CH₃⁸⁺ as an even chain, lowest π state: a two-sided bound from Temple's inequality, with the next level bounded by Sturmians

An electron moves around these fixed nuclei, with positions (x, y, z) in bohr:
  1: charge 6 at (0, 0, −0.014)
  2: charge 1 at (0, 0, 0.486)
  3: charge 1 at (0, 0, 0.986)
  4: charge 1 at (0, 0, 1.486)
E is the lowest level that is odd in x. In atomic units, without the constant repulsion between the nuclei, H = −∇²/2 + V, where V is the sum over the nuclei of −(charge)/(distance from the nucleus). The lowest such state is χ = x times a positive function, as it has no nodes beyond those that its symmetry forces. Since ∇²χ = 0, ∇²(χf) = χΔf, where Δf = ∇²f + 2∇χ·∇f/χ.
A variational calculation with many Gaussians gives E ≈ −7.365 (computed). It guides the search, but the proof does not rely on it. The task is to bound E from both sides, without a basis set. Proved bounds are rounded outwards at each step, and the window comes from the printed bounds.

Let E₁ be the next level among states that are odd in x and even in y, as the lowest one is. On these states (H − E)(H − E₁) ≥ 0, as no level lies between. For a trial state with mean ⟨H⟩ < E₁ and variance σ² = ⟨H²⟩ − ⟨H⟩², that gives
  ⟨H⟩ − σ²/(E₁ − ⟨H⟩) ≤ E ≤ ⟨H⟩ (Temple's inequality).
E₁ may be replaced by a proved lower bound that is still above ⟨H⟩, but not by a variational estimate, which is too high. So first bound E₁ from below.

Let T = (k² − ∇²)/2. By the Birman–Schwinger principle, H has as many levels below −k²/2 as −kT⁻¹V has eigenvalues above k. For one nucleus of charge Z, that operator's eigenvalues are Z/n, and its eigenfunctions are the Sturmians of shell n, which are hydrogen-like orbitals that all have the exponent k. Keep the shells n ≤ N on each nucleus, and raise its other eigenvalues to Z/(N + 1). In the inner product ⟨f|T|g⟩, that gives
  −kT⁻¹V ≤ C + F,
where the number C is the sum of Z/(N + 1) over the nuclei, and F is the sum of Z(1/n − 1/(N + 1)) times the projection on each shell that is kept. F has finite rank, so its eigenvalues are those of a small matrix of the Sturmians' overlaps. These are polynomials times exponentials, such as (1 + kR) exp(−kR) for two 1s Sturmians a distance R apart. If C plus F's second largest eigenvalue on these states is at most k, then E₁ ≥ −k²/2. Here are the smallest such k, rounded up, as shells are added:
  N | size of the matrix | C | k | F's two largest eigenvalues | −k²/2, rounded down
  2 | 4 | 3.000 | 3.29 | 1.114, 0.285 | −5.5
  3 | 12 | 2.250 | 3.06 | 1.769, 0.805 | −4.7
At k = 3.06, the condition was verified in interval arithmetic, which proves E₁ ≥ −4.7.

Terms that are alike share a coefficient, and are written as sums:
  Σ is over all the nuclei
  Σ_A is over nucleus 1
  Σ_C is over nucleus 3
  Σ_K is over the pair (1, 2), 0.50 apart
  Σ_L is over the pair (2, 3), 0.50 apart
  Σ_M is over the pair (3, 4), 0.50 apart
Inside a sum, a is the electron's distance from the first nucleus and b from the second. So |∇a| = 1 and Δa = 4/a, and c = ∇a·∇b is the cosine of the angle between the directions to the two nuclei. Also r² = x² + y² + z².

Now take ψ = χP, with P a combination of Slater-like functions, so that Hψ = χ(VP − ΔP/2). The variance is the mean square of Hψ/ψ − ⟨H⟩, the deviation of the local energy. The tables of regions show where that is large, but do not steer the search. Each round scans a fixed list of functions, with exponents and constants sized from the variational calculation, skipping any that are nearly combinations of those in use. Of the candidates that do not raise ⟨H⟩ too far, it keeps the one that gives the least σ². The others shown are sampled afterwards, favouring a low σ² or ⟨H⟩ but leaving out near-ties with the one kept. These rounds are only computed, and the last state is then treated rigorously.

Using the computed E, draw an exponent at random near 0.9√(−2E), and round it. Start with equal orbitals on all the nuclei, P = Σ(exp(−3.6a)).
Then ⟨H⟩ ≈ −5.63 and σ² ≈ 13. Temple's correction is about 13/0.93 ≈ 14.

Round 1. The variance comes from these regions:
  region | probability | share of σ² | mean deviation there
  within 0.2 of nucleus 1 | under 0.5% | 1% | −5
  within 0.2 of nucleus 2 | under 0.5% | 7% | 12
  within 0.2 of nucleus 3 | under 0.5% | 11% | 17
  within 0.2 of nucleus 4 | under 0.5% | 14% | 24
  in between | 86% | 64% | within ±0.05
  over 1 from every nucleus | 14% | 3% | −1.5
Some of the candidates have these Laplacians:
  f = Σ_K(exp(−2.88a − 0.72b)), Δf = Σ_K((−11.52/a − 2.88/b + 0.5184(17 + 8c)) exp(−2.88a − 0.72b)).
  f = Σ_M(ab exp(−5a − 5b)), Δf = Σ_M((4a/b + 4b/a − 10a(3 + c) − 10b(3 + c) + 2c + 50ab(1 + c)) exp(−5a − 5b)).
  f = Σ_A(exp(−3.6a)), Δf = Σ_A((12.96 − 14.4/a) exp(−3.6a)).
  f = Σ_L(exp(−3.6b)/(0.5 + a)), Δf = Σ_L((−14.4/(b(0.5 + a)) + 12.96/(0.5 + a) − 4/(a(0.5 + a)²) + 7.2c/(0.5 + a)² + 2/(0.5 + a)³) exp(−3.6b)).
  f = Σ_A(exp(−3.6a)/(0.5 + a)), Δf = Σ_A((−14.4/(a(0.5 + a)) + 12.96/(0.5 + a) − 4/(a(0.5 + a)²) + 7.2/(0.5 + a)² + 2/(0.5 + a)³) exp(−3.6a)).
With the coefficients that minimize σ² for each of the 90 candidates, the results include:
  function | its coefficient | ⟨H⟩ | σ²
  Σ_K(exp(−2.88a − 0.72b)) | 66 | −7.349 | 0.227
  Σ_M(ab exp(−5a − 5b)) | −49 | −5.958 | 12.1
  Σ_A(exp(−3.6a)) | 22 | −7.257 | 1.19
  Σ_L(exp(−3.6b)/(0.5 + a)) | −0.56 | −5.843 | 12.2
  Σ_A(exp(−3.6a)/(0.5 + a)) | 1.6 | −6.479 | 10.4
Keep Σ_K(exp(−2.88a − 0.72b)). Rounded, P = Σ(exp(−3.6a)) + 70 Σ_K(exp(−2.88a − 0.72b)).
Then ⟨H⟩ ≈ −7.349 and σ² ≈ 0.23. Temple's correction is about 0.23/2.6 ≈ 0.088.

Round 2. The variance comes from these regions:
  region | probability | share of σ² | mean deviation there
  within 0.2 of nucleus 1 | 1% | 4% | 0.1
  within 0.2 of nucleus 2 | under 0.5% | 13% | 2.9
  within 0.2 of nucleus 4 | under 0.5% | 1% | 13
  over 1 from every nucleus | 14% | 2% | −0.05
  elsewhere | 85% | 80% | within ±0.005
Some of the candidates have these Laplacians:
  f = Σ_L(ab exp(−3a − 3b)), Δf = Σ_L((4a/b + 4b/a − 6a(3 + c) − 6b(3 + c) + 2c + 18ab(1 + c)) exp(−3a − 3b)).
  f = Σ_L((a + b) exp(−1.8a − 1.8b)), Δf = Σ_L((4/a − 7.2(a + b)/a + 4/b − 7.2(a + b)/b − 7.2(1 + c) + 6.48(1 + c)(a + b)) exp(−1.8a − 1.8b)).
  f = Σ_K(b exp(−3.6a)), Δf = Σ_K((4/b − 14.4b/a + 12.96b − 7.2c) exp(−3.6a)).
  f = Σ_M(exp(−3.6a)/(0.5 + b)), Δf = Σ_M((−14.4/(a(0.5 + b)) + 12.96/(0.5 + b) − 4/(b(0.5 + b)²) + 7.2c/(0.5 + b)² + 2/(0.5 + b)³) exp(−3.6a)).
  f = Σ_K(exp(−3a − 3b)), Δf = Σ_K((−12/a − 12/b + 18 + 18c) exp(−3a − 3b)).
With the coefficients that minimize σ² for each of the 89 candidates, the results include:
  function | its coefficient | ⟨H⟩ | σ²
  Σ_L(ab exp(−3a − 3b)) | 79 | −7.359 | 0.137
  Σ_L((a + b) exp(−1.8a − 1.8b)) | 13 | −7.357 | 0.138
  Σ_K(b exp(−3.6a)) | 9.1 | −7.345 | 0.122
  Σ_M(exp(−3.6a)/(0.5 + b)) | 1.4 | −7.349 | 0.222
  Σ_K(exp(−3a − 3b)) | −14 | −7.356 | 0.0841
Keep Σ_K(exp(−3a − 3b)). Rounded, P = Σ(exp(−3.6a)) + 60 Σ_K(exp(−2.88a − 0.72b)) − 14 Σ_K(exp(−3a − 3b)).
Then ⟨H⟩ ≈ −7.356 and σ² ≈ 0.084. Temple's correction is about 0.084/2.7 ≈ 0.031.

Round 3. The variance comes from these regions:
  region | probability | share of σ² | mean deviation there
  within 0.2 of nucleus 1 | 1% | 6% | −0.4
  within 0.2 of nucleus 2 | under 0.5% | 3% | −0.9
  within 0.2 of nucleus 3 | under 0.5% | 1% | 0.6
  within 0.2 of nucleus 4 | under 0.5% | 7% | 14
  in between | 84% | 80% | within ±0.005
  over 1 from every nucleus | 15% | 3% | 0.03
Some of the candidates have these Laplacians:
  f = Σ_L(exp(−1.8a − 1.8b)), Δf = Σ_L((−7.2/a − 7.2/b + 6.48(1 + c)) exp(−1.8a − 1.8b)).
  f = Σ_A(a² exp(−3.6a)), Δf = Σ_A((10 − 28.8a + 12.96a²) exp(−3.6a)).
  f = Σ_L(b exp(−3.6a)), Δf = Σ_L((4/b − 14.4b/a + 12.96b − 7.2c) exp(−3.6a)).
  f = Σ_M((b² − a²) exp(−6b)), Δf = Σ_M((24a²/b − 48b − 36a² + 24ac + 36b²) exp(−6b)).
  f = Σ_M(exp(−3.6b)/(2 + a)), Δf = Σ_M((−14.4/(b(2 + a)) + 12.96/(2 + a) − 4/(a(2 + a)²) + 7.2c/(2 + a)² + 2/(2 + a)³) exp(−3.6b)).
  f = Σ_K((b² − a²) exp(−10b)), Δf = Σ_K((40a²/b − 80b − 100a² + 40ac + 100b²) exp(−10b)).
With the coefficients that minimize σ² for each of the 88 candidates, the results include:
  function | its coefficient | ⟨H⟩ | σ²
  Σ_L(exp(−1.8a − 1.8b)) | 20 | −7.3632 | 0.0338
  Σ_A(a² exp(−3.6a)) | no gain (meaning under about 1%)
  Σ_L(b exp(−3.6a)) | 1.6 | −7.3579 | 0.0780
  Σ_M((b² − a²) exp(−6b)) | 2.7 | −7.3585 | 0.0684
  Σ_M(exp(−3.6b)/(2 + a)) | −2.5 | −7.3614 | 0.0443
  Σ_K((b² − a²) exp(−10b)) | −2.9 | −7.3559 | 0.0800
Keep Σ_L(exp(−1.8a − 1.8b)). Rounded, P = Σ(exp(−3.6a)) + 300 Σ_K(exp(−2.88a − 0.72b)) − 70 Σ_K(exp(−3a − 3b)) + 20 Σ_L(exp(−1.8a − 1.8b)).
Then ⟨H⟩ ≈ −7.363 and σ² ≈ 0.034. Temple's correction is about 0.034/2.7 ≈ 0.013.

Round 4. The variance comes from these regions:
  region | probability | share of σ² | mean deviation there
  within 0.2 of nucleus 1 | 1% | 24% | −0.6
  within 0.2 of nucleus 2 | under 0.5% | 4% | −0.6
  within 0.2 of nucleus 3 | under 0.5% | 6% | 2.7
  over 1 from every nucleus | 15% | 6% | 0.03
  elsewhere | 84% | 60% | within ±0.005
Some of the candidates have these Laplacians:
  f = Σ_K((a² − b²) exp(−10a)), Δf = Σ_K((−80a + 40b²/a + 100a² − 100b² + 40bc) exp(−10a)).
  f = Σ_L(exp(−3a − 3b)), Δf = Σ_L((−12/a − 12/b + 18 + 18c) exp(−3a − 3b)).
  f = Σ_M(exp(−3.6a)/(2 + b)), Δf = Σ_M((−14.4/(a(2 + b)) + 12.96/(2 + b) − 4/(b(2 + b)²) + 7.2c/(2 + b)² + 2/(2 + b)³) exp(−3.6a)).
  f = exp(−6√(1 + r²)), Δf = (36r²/(1 + r²) + 6r²/((1 + r²)√(1 + r²)) − 30/√(1 + r²)) exp(−6√(1 + r²)).
  f = Σ_A(exp(−10a)), Δf = Σ_A((100 − 40/a) exp(−10a)).
With the coefficients that minimize σ² for each of the 87 candidates, the results include:
  function | its coefficient | ⟨H⟩ | σ²
  Σ_K((a² − b²) exp(−10a)) | −36 | −7.3634 | 0.0212
  Σ_L(exp(−3a − 3b)) | −26 | −7.3645 | 0.0262
  Σ_M(exp(−3.6a)/(2 + b)) | −4.6 | −7.3635 | 0.0300
  exp(−6√(1 + r²)) | −1200 | −7.3635 | 0.0290
  Σ_A(exp(−10a)) | 7.4 | −7.3634 | 0.0259
Keep Σ_K((a² − b²) exp(−10a)). Rounded, P = Σ(exp(−3.6a)) + 360 Σ_K(exp(−2.88a − 0.72b)) − 80 Σ_K(exp(−3a − 3b)) + 26 Σ_L(exp(−1.8a − 1.8b)) − 40 Σ_K((a² − b²) exp(−10a)).
Then ⟨H⟩ ≈ −7.3634 and σ² ≈ 0.021. Temple's correction is about 0.021/2.7 ≈ 0.0078.

Round 5. The variance comes from these regions:
  region | probability | share of σ² | mean deviation there
  within 0.2 of nucleus 1 | 1% | 5% | 0.08
  within 0.2 of nucleus 2 | under 0.5% | 4% | −0.3
  within 0.2 of nucleus 3 | under 0.5% | 11% | 3.0
  over 1 from every nucleus | 14% | 9% | 0.03
  elsewhere | 85% | 71% | −0.01
Some of the candidates have these Laplacians:
  f = Σ_C(exp(−3.6a)/(2 + a)), Δf = Σ_C((−14.4/(a(2 + a)) + 12.96/(2 + a) − 4/(a(2 + a)²) + 7.2/(2 + a)² + 2/(2 + a)³) exp(−3.6a)).
  f = Σ_A(a exp(−6a)), Δf = Σ_A((4/a − 36 + 36a) exp(−6a)).
With the coefficients that minimize σ² for each of the 86 candidates, the results include:
  function | its coefficient | ⟨H⟩ | σ²
  Σ_C(exp(−3.6a)/(2 + a)) | −5.3 | −7.3639 | 0.0164
  Σ_A(a exp(−6a)) | 14 | −7.3633 | 0.0210
  Σ_L((a + b) exp(−1.8a − 1.8b)) | 22 | −7.3645 | 0.0126
  Σ_L(exp(−3a − 3b)) | −42 | −7.3648 | 0.0118
Keep Σ_L(exp(−3a − 3b)). Rounded, P = Σ(exp(−3.6a)) + 550 Σ_K(exp(−2.88a − 0.72b)) − 110 Σ_K(exp(−3a − 3b)) + 64 Σ_L(exp(−1.8a − 1.8b)) − 60 Σ_K((a² − b²) exp(−10a)) − 40 Σ_L(exp(−3a − 3b)).
Then ⟨H⟩ ≈ −7.3648 and σ² ≈ 0.012. Temple's correction is about 0.012/2.7 ≈ 0.0044.
One more round still finds a gain, but only five rounds were planned, so stop here.

For the last state kept, integration with interval arithmetic on boxes, with separate bounds at the nuclei and far away, gives −7.36504 ≤ ⟨H⟩ ≤ −7.36456 and σ² ≤ 0.0122. Temple's correction is at most 0.0122/2.66 ≤ 0.00459, which proves −7.36963 ≤ E ≤ −7.36456, a window of 0.0051.